Density-matrix bounds for dioxygen difluoride (FOOF) as the O1–O2 bond stretches, (6e, 6o)

The model geometry is C2, with these bond lengths in Å: O1–F1, O2–F2 1.47; O1–O2 1.24. Angle: F1–O1–O2 109°. Dihedral: F1–O1–O2–F2 −87°. From there O1–O2 is set to r = 1.1, 1.24, 1.5, 1.8, 2.1, 2.5 and 3.1 Å, the pieces moving rigidly. At each point H is the Coulomb Hamiltonian of 6 electrons in the 6 natural orbitals of a ¹A CASSCF/cc-pVDZ solution, with 14 inner orbitals (7 a, 7 b) kept full. This finite model is defined by its integrals in double precision, and its lower bounds say nothing about the continuum.

Orbitals at 1.24 Å (C2 labels; main atomic weights):
1 (a): σ(O1–O2); O 2p 96%
2 (a): σ(O–F); F 2p 55%, O 2p 44%
3 (b): σ(O–F); F 2p 56%, O 2p 44%
4 (b), 5 (a): σ*(O–F); O 2p 51%, F 2p 40%
6 (b): σ*(O1–O2); O 2p 77%, O 2s 16%

E(r) is H's lowest singlet eigenvalue, in millihartree (mEh) from −348.223 hartree. The correlation energy will mean its depth below the restricted Hartree–Fock solution of H that is reached from Φ, the closed-shell determinant of these orbitals with most weight in that state. How do the lower bounds hold up along this path, and do MP2 or coupled cluster fall below them?

Energy bounds are rounded outwards (lower ones down, upper ones up), and MP2, CCSD and CCSD(T) energies towards E. The bounds' gaps, and the percentages that follow, come from the printed numbers.

⟨H⟩ is linear in the one- and two-electron density matrices (the moments), so its minimum under conditions that every state obeys is a lower bound, here certified in interval arithmetic. The minimizing moments are called the optimum. With annihilators a, occupations n = a†a and their total N, ⟨B†B⟩ ≥ 0 for any linear combination B of monomials aa (D), a†a† (Q) or a†a (G). For aaa (T1) or a†aa (T2), the three-electron terms cancel in ⟨B†B + BB†⟩ ≥ 0. The moments are spin-invariant, and obey the sum rules ⟨X(N − 6)⟩ = ⟨XS_z⟩ = 0 for X = 1 or a†a.

Full CI gives the trial state Ψ (¹A), which is numerically exact, so the gaps below are the lower bounds' own slack.
r | natural occupations | weight of Φ | correlation energy | E ≤
1.1 Å | 1.99 1.89 1.88 0.11 0.11 0.01 | 0.88 | 150 | −120.623
1.24 Å | 1.97 1.88 1.88 0.12 0.12 0.03 | 0.87 | 169 | −170.082
1.5 Å | 1.90 1.88 1.88 0.13 0.12 0.09 | 0.84 | 204 | −176.078
1.8 Å | 1.88 1.87 1.71 0.30 0.12 0.12 | 0.75 | 256 | −159.321
2.1 Å | 1.88 1.87 1.47 0.53 0.13 0.13 | 0.64 | 314 | −149.041
2.5 Å | 1.87 1.87 1.23 0.77 0.13 0.13 | 0.54 | 379 | −143.543
3.1 Å | 1.87 1.87 1.05 0.95 0.13 0.13 | 0.46 | 447 | −141.848

Lower bounds, with each gap as a share of the correlation energy:
r | DQ | DQG | DQG+T1 | DQG+T1+T2
1.1 Å | −344 (149%) | −124.43 (2.5%) | −121.778 (0.77%) | −120.756 (0.089%)
1.24 Å | −576 (240%) | −175.30 (3.1%) | −171.750 (0.99%) | −170.333 (0.15%)
1.5 Å | −1038 (423%) | −184.06 (3.9%) | −179.19 (1.5%) | −176.753 (0.33%)
1.8 Å | −1330 (457%) | −169.47 (4.0%) | −163.22 (1.5%) | −160.186 (0.34%)
2.1 Å | −1490 (427%) | −158.93 (3.1%) | −151.72 (0.85%) | −149.546 (0.16%)
2.5 Å | −1634 (393%) | −151.57 (2.1%) | −144.742 (0.32%) | −143.696 (0.040%)
3.1 Å | −1785 (368%) | −148.25 (1.4%) | −142.014 (0.037%) | −141.859 (0.0025%)
mean seconds | 0.02 | 0.04 | 0.08 | 0.4

Next is the DQG optimum, uncertified. An eigenvalue is the least value of a condition's mean square over B with coefficients of norm 1 (– if above −10⁻⁵).
r | DQG gap | largest difference from Ψ's occupations | T1 eigenvalue | T2 eigenvalue | gap closed by T1
1.1 Å | 3.807 | 0.0025 | −0.0030 | −0.0055 | 70%
1.24 Å | 5.218 | 0.0038 | −0.0053 | −0.0089 | 68%
1.5 Å | 7.982 | 0.0090 | −0.010 | −0.017 | 61%
1.8 Å | 10.149 | 0.010 | −0.017 | −0.030 | 62%
2.1 Å | 9.889 | 0.011 | −0.022 | −0.035 | 73%
2.5 Å | 8.027 | 0.028 | −0.028 | −0.040 | 85%
3.1 Å | 6.402 | 0.017 | −0.032 | −0.044 | 97%

At 1.24 Å, Ψ has the leading weights |222000⟩ 0.873, |211110⟩ 0.053, |220200⟩ 0.015 (digits are occupations of that point's natural orbitals, in order). The DQG optimum violates T2, for example on orbitals 1 [σ(O1–O2)], 2 [σ(O–F)], 4 [σ*(O–F)] and 6 [σ*(O1–O2)]. Take B₁ = a†₂↓a₄↑a₁↑ and B₂ = a†₁↓a₆↑a₁↑ (braces are anticommutators).
rounded mean of | Ψ | DQG
{B₁†, B₁} = n₁↑(1−n₂↓)n₄↑ + (1−n₁↑)n₂↓(1−n₄↑) = n₂↓ − n₁↑n₂↓ + n₁↑n₄↑ − n₂↓n₄↑ | 0.0413 | 0.0331
{B₂†, B₂} = n₁↑(1−n₁↓)n₆↑ + (1−n₁↑)n₁↓(1−n₆↑) | 0.0008 | 0.0001
{B₁†, B₂} = −[n₁↑ + (1−n₁↑)]a†₁↓a†₄↑a₆↑a₂↓ = −a†₁↓a†₄↑a₆↑a₂↓ | −0.0045 | −0.0097
In the last column the cross term's size exceeds the Cauchy–Schwarz limit √(0.0331×0.0001) = 0.0018. For B = B₁ + 3B₂, ⟨B†B + BB†⟩ = 0.0331 + 9×0.0001 − 6×0.0097 = −0.0242, against 0.0215 in Ψ. Alone, this 2×2 block gives E ≥ −174.56, closing 14% of the gap.

That optimum also violates T1, for example on orbitals 1 [σ(O1–O2)], 4 [σ*(O–F)] and 6 [σ*(O1–O2)]. For B = a₆↑a₄↑a₁↑, {B†, B} = n₁↑n₄↑n₆↑ + (1−n₁↑)(1−n₄↑)(1−n₆↑) = 1 − n₁↑ − n₄↑ − n₆↑ + n₁↑n₄↑ + n₁↑n₆↑ + n₄↑n₆↑ has the mean 0.0002 in Ψ, but −0.0020 in that optimum. Alone, this inequality gives E ≥ −175.20, closing 1.9% of the gap.

At 1.8 Å, where the DQG gap is largest in mEh, Ψ has the leading weights |222000⟩ 0.750, |220200⟩ 0.122, |112011⟩ 0.045. The DQG optimum violates T2, for example on orbitals 2 [σ(O–F)], 3 [σ(O1–O2)], 4 [σ*(O1–O2)] and 5 [σ*(O–F)]. Take B₁ = a†₂↓a₅↑a₃↑ and B₂ = a†₃↓a₄↑a₃↑.
rounded mean of | Ψ | DQG
{B₁†, B₁} = (1−n₂↓)n₃↑n₅↑ + n₂↓(1−n₃↑)(1−n₅↑) = n₂↓ − n₂↓n₃↑ − n₂↓n₅↑ + n₃↑n₅↑ | 0.158 | 0.150
{B₂†, B₂} = n₃↑(1−n₃↓)n₄↑ + (1−n₃↑)n₃↓(1−n₄↑) | 0.006 | 0.003
{B₁†, B₂} = −[n₃↑ + (1−n₃↑)]a†₃↓a†₅↑a₄↑a₂↓ = −a†₃↓a†₅↑a₄↑a₂↓ | 0.021 | 0.041
In the last column the cross term's size exceeds the Cauchy–Schwarz limit √(0.150×0.003) = 0.021. For B = B₁ − 3B₂, ⟨B†B + BB†⟩ = 0.150 + 9×0.003 − 6×0.041 = −0.069, against 0.086 in Ψ. Alone, this 2×2 block gives E ≥ −169.11, closing 3.5% of the gap.

That optimum also violates T1, for example on orbitals 2 [σ(O–F)], 3 [σ(O1–O2)], 4 [σ*(O1–O2)] and 5 [σ*(O–F)]. Take B₁ = a₅↑a₃↓a₃↑ and B₂ = a₄↑a₃↑a₂↓.
rounded mean of | Ψ | DQG
{B₁†, B₁} = n₃↑n₃↓n₅↑ + (1−n₃↑)(1−n₃↓)(1−n₅↑) = 1 − n₃↑ − n₃↓ − n₅↑ + n₃↑n₃↓ + n₃↑n₅↑ + n₃↓n₅↑ | 0.181 | 0.178
{B₂†, B₂} = n₂↓n₃↑n₄↑ + (1−n₂↓)(1−n₃↑)(1−n₄↑) | 0.005 | 0.002
{B₁†, B₂} = −[n₃↑ + (1−n₃↑)]a†₃↓a†₅↑a₄↑a₂↓ = −a†₃↓a†₅↑a₄↑a₂↓ | 0.021 | 0.041
In the last column the cross term's size exceeds the Cauchy–Schwarz limit √(0.178×0.002) = 0.019. For B = B₁ − 3B₂, ⟨B†B + BB†⟩ = 0.178 + 9×0.002 − 6×0.041 = −0.050, against 0.100 in Ψ. Alone, this 2×2 block gives E ≥ −169.25, closing 2.2% of the gap.

At 3.1 Å, Ψ has the leading weights |222000⟩ 0.458, |220200⟩ 0.413, |112011⟩ 0.029. The DQG optimum violates T2, for example on orbitals 1, 2 [σ(O–F)], 3 [σ(O1–O2)] and 4 [σ*(O1–O2)]. Take B₁ = a†₂↓a₃↑a₁↑, B₂ = a†₁↓a₃↑a₂↑ and B₃ = a†₃↓a₄↑a₃↑.
rounded mean of | Ψ | DQG
{B₁†, B₁} = n₁↑(1−n₂↓)n₃↑ + (1−n₁↑)n₂↓(1−n₃↑) = n₂↓ − n₁↑n₂↓ + n₁↑n₃↑ − n₂↓n₃↑ | 0.029 | 0.051
{B₂†, B₂} = (1−n₁↓)n₂↑n₃↑ + n₁↓(1−n₂↑)(1−n₃↑) | 0.029 | 0.016
{B₃†, B₃} = n₃↑(1−n₃↓)n₄↑ + (1−n₃↑)n₃↓(1−n₄↑) | 0.010 | 0.006
{B₁†, B₂} = −[n₃↑ + (1−n₃↑)]a†₁↑a†₁↓a₂↓a₂↑ = −a†₁↑a†₁↓a₂↓a₂↑ | −0.028 | −0.031
{B₁†, B₃} = −[n₃↑ + (1−n₃↑)]a†₁↑a†₃↓a₄↑a₂↓ = −a†₁↑a†₃↓a₄↑a₂↓ | 0.000 | 0.018
{B₂†, B₃} = −[n₃↑ + (1−n₃↑)]a†₂↑a†₃↓a₄↑a₁↓ = −a†₂↑a†₃↓a₄↑a₁↓ | 0.000 | 0.009
For B = B₁ + B₂ − B₃, the last column gives ⟨B†B + BB†⟩ = 0.051 + 0.016 + 0.006 − 2×0.031 − 2×0.018 − 2×0.009 = −0.043, against 0.012 in Ψ. Alone, this 3×3 block, the better of two tried, gives E ≥ −147.88, closing 5.8% of the gap.

MP2, CCSD (iterated from the CISD amplitudes) and CCSD(T) are floating-point values for the same H, on the restricted Hartree–Fock solution that Φ relaxes to. A value below a lower bound is marked with the first rung that shows it. Unmarked values lie above E.
r | HOMO–LUMO gap (hartree) | MP2 | CCSD | CCSD(T)
1.1 Å | 0.85 | −66.9 | −120.28 | −120.622
1.24 Å | 0.87 | −111.7 | −169.47 | −169.954
1.5 Å | 0.82 | −107.6 | −174.79 | −175.71
1.8 Å | 0.56 | −72.3 | −157.94 | −159.211
2.1 Å | 0.40 | −45.8 | −148.74 | −149.99 < DQG+T1+T2
2.5 Å | 0.29 | −42.1 | −144.90 < DQG+T1 | −145.8 < DQG+T1
3.1 Å | 0.19 | −104.7 | −144.7 < DQG+T1 | −145.4 < DQG+T1
CCSD(T) is below this H's exact energy at 2.1 Å, 2.5 Å and 3.1 Å, at 3.1 Å by at least −141.859 − (−145.4) = 3.541 mEh (0.79% of the correlation energy). CCSD is below this H's exact energy at 2.5 Å and 3.1 Å, at 3.1 Å by at least −141.859 − (−144.7) = 2.841 mEh (0.64% of the correlation energy).

One point's lower bound and another's upper bound enclose E(3.1 Å) − E(1.5 Å), which the trial energies put at 34.23.
conditions | at least | at most | width over that
DQG | −148.25 − (−176.078) = 27.828 | −141.848 − (−184.06) = 42.212 | 42%
DQG+T1 | −142.014 − (−176.078) = 34.064 | −141.848 − (−179.19) = 37.342 | 9.6%
DQG+T1+T2 | −141.859 − (−176.078) = 34.219 | −141.848 − (−176.753) = 34.905 | 2.0%
DQG proves that 1.5 Å is the lowest of these points in this orbital space, whereas DQ cannot rule out 1.1 Å, 1.24 Å, 1.8 Å, 2.1 Å, 2.5 Å or 3.1 Å. That order need not hold for the real molecule.